Building a superpotential for an exponential wall in two dimensions, one function at a time

In the continuum in two dimensions, H = −∇² + V(r) (ħ = 1, mass ½), with V(r) = 0.25e^r. Bound the lowest level E with m = 0 and with |m| = 2 by factorizing H. Errors are relative to the kinetic energy.

Bounds are rounded outwards (lower ones down, upper ones up). Errors come from the printed numbers, unless stated otherwise.

For m = 0 and any φ(r), let A = d/dr − 1/(2r) + φ. On reduced radial functions H = A†A + L, where L = V + φ′ + φ/r − φ², so E ≥ inf L (Barta), as A†A ≥ 0. If the solution of Au = 0 has a finite norm and energy, it gives the upper bound ⟨L⟩. Maximizing inf L is a convex problem. Of 27 candidate terms, each step adds the one that does best and can be rounded and proved in interval arithmetic, with near ties going to the shorter formula. A few of the others, picked by rank, are compared with it, using unrounded and uncertified optima. The tables give each step's bounds, L at a few radii, and the time to round and prove the lower bound. Errors are measured from the middle of the node count's interval.

1. Alone, r/√(25 + r²) leaves an error of 13%. Using r/(25 + r²) instead would make it 1.4 times as large, and using r e^(−0.04r²) instead would make it 1.5 times as large. With φ = 3.1r/√(25 + r²), L = 0.25e^r + 6.2/√(25 + r²) − 9.61r²/(25 + r²) − 3.1r²/(25 + r²)^(3/2) ≥ 1.465, tightest at r ≈ 1.5. Here u = √r exp(−3.1√(25 + r²)).
2. Adding r e^(−0.04r²) removes 37% of the error. That gain would be 82% as large with r/(25 + r²), 7.3% with 1/√r and under 1% with 1/r. With φ = 8r/√(25 + r²) − 0.976r e^(−0.04r²), L = 0.25e^r − 1.952e^(−0.04r²) + 0.07808r²e^(−0.04r²) + 16/√(25 + r²) − 0.952576r²e^(−0.08r²) + 15.616r²e^(−0.04r²)/√(25 + r²) − 64r²/(25 + r²) − 8r²/(25 + r²)^(3/2) ≥ 1.497, tightest at r ≈ 0 and 1.8. Here u = √r exp(−8√(25 + r²) − 12.2e^(−0.04r²)).
3. Adding r e^(−0.5r) removes 96% of the error. That gain would be 95% as large with r/√(0.25 + r²), 82% with 1/(5 + r) and under 1% with 1/r. With φ = 11.8r/√(25 + r²) − 1.8464r e^(−0.04r²) + 0.1358r e^(−0.5r), φ′ = 295/(25 + r²)^(3/2) + 0.073856(2r² − 25)e^(−0.04r²) + 0.0679(2 − r)e^(−0.5r) and L ≥ 1.5487, tightest at r ≈ 0, 1.1 and 2.3.
4. Adding r e^(−5r) removes 50% of the error. That gain would be 93% as large with r/(0.04 + r²). With φ = 11.6r/√(25 + r²) − 1.7975r e^(−0.04r²) + 0.1213r e^(−0.5r) + 0.009r e^(−5r), φ′ = 290/(25 + r²)^(3/2) + 0.0719(2r² − 25)e^(−0.04r²) + 0.06065(2 − r)e^(−0.5r) + 0.009(1 − 5r)e^(−5r) and L ≥ 1.5499, tightest at r ≈ 0.27, 0.96 and 2.1.

A validated node count gives 1.5511110 < E < 1.5511111, with a kinetic energy near 0.656.
step | lower | error | upper | error | L(0.09) | L(0.51) | L(1) | L(1.7) | L(3) | time
1 | 1.465 | 13% | 1.574 | 3.5% | 1.510 | 1.545 | 1.502 | 1.486 | 3.400 | 20 ms
2 | 1.497 | 8.2% | 1.5522 | 0.17% | 1.519 | 1.570 | 1.558 | 1.500 | 2.233 | 30 ms
3 | 1.5487 | 0.37% | 1.551129 | 0.0027% | 1.5521 | 1.5530 | 1.5488 | 1.5511 | 1.6214 | 80 ms
4 | 1.5499 | 0.18% | 1.551140 | 0.0044% | 1.5516 | 1.5502 | 1.5499 | 1.5511 | 1.6509 | 0.1 s

Refitting without one term multiplies the final unrounded error by 65 (r/√(25 + r²)), 45 (r e^(−0.04r²)), 17 (r e^(−0.5r)) and 2.0 (r e^(−5r)).

For |m| = 2, L = V + φ′ + 5φ/r − φ².

1. Alone, r/√(25 + r²) leaves an error of 13%. Using r/(25 + r²) instead would make it 1.4 times as large, and using r e^(−0.04r²) instead would make it 1.5 times as large. With φ = 3.7r/√(25 + r²), L = 0.25e^r + 22.2/√(25 + r²) − 13.69r²/(25 + r²) − 3.7r²/(25 + r²)^(3/2) ≥ 3.97, tightest at r ≈ 2.1. Here u = r^(5/2) exp(−3.7√(25 + r²)).
2. Adding r e^(−0.04r²) removes 80% of the error. That gain would be 86% as large with r/(25 + r²). With φ = 10.3r/√(25 + r²) − 1.402r e^(−0.04r²), L = 0.25e^r − 8.412e^(−0.04r²) + 0.11216r²e^(−0.04r²) + 61.8/√(25 + r²) − 1.965604r²e^(−0.08r²) + 28.8812r²e^(−0.04r²)/√(25 + r²) − 106.09r²/(25 + r²) − 10.3r²/(25 + r²)^(3/2) ≥ 4.195, tightest at r ≈ 0 and 2.3. Here u = r^(5/2) exp(−10.3√(25 + r²) − 17.525e^(−0.04r²)).
3. Adding r/√(4 + r²) removes 88% of the error. That gain would be 99.9% as large with r/(4 + r²). With φ = 12.4r/√(25 + r²) − 2.09r e^(−0.04r²) + 0.5538r/√(4 + r²), φ′ = 310/(25 + r²)^(3/2) + 0.0836(2r² − 25)e^(−0.04r²) + 2.2152/(4 + r²)^(3/2) and L ≥ 4.2454, tightest at r ≈ 1.7 and 2.8.

A validated node count gives 4.2524423 < E < 4.2524424, with a kinetic energy near 2.25.
step | lower | error | upper | error | L(0.7) | L(1.4) | L(1.9) | L(2.5) | L(3) | time
1 | 3.97 | 13% | 4.36 | 4.8% | 4.62 | 4.24 | 4.01 | 4.15 | 5.04 | 10 ms
2 | 4.195 | 2.6% | 4.2547 | 0.10% | 4.293 | 4.271 | 4.221 | 4.205 | 4.395 | 40 ms
3 | 4.2454 | 0.31% | 4.252532 | 0.0040% | 4.2972 | 4.2509 | 4.2464 | 4.2482 | 4.2525 | 60 ms

These factorizations alone put the excitation energy between 2.6942 and 2.7027.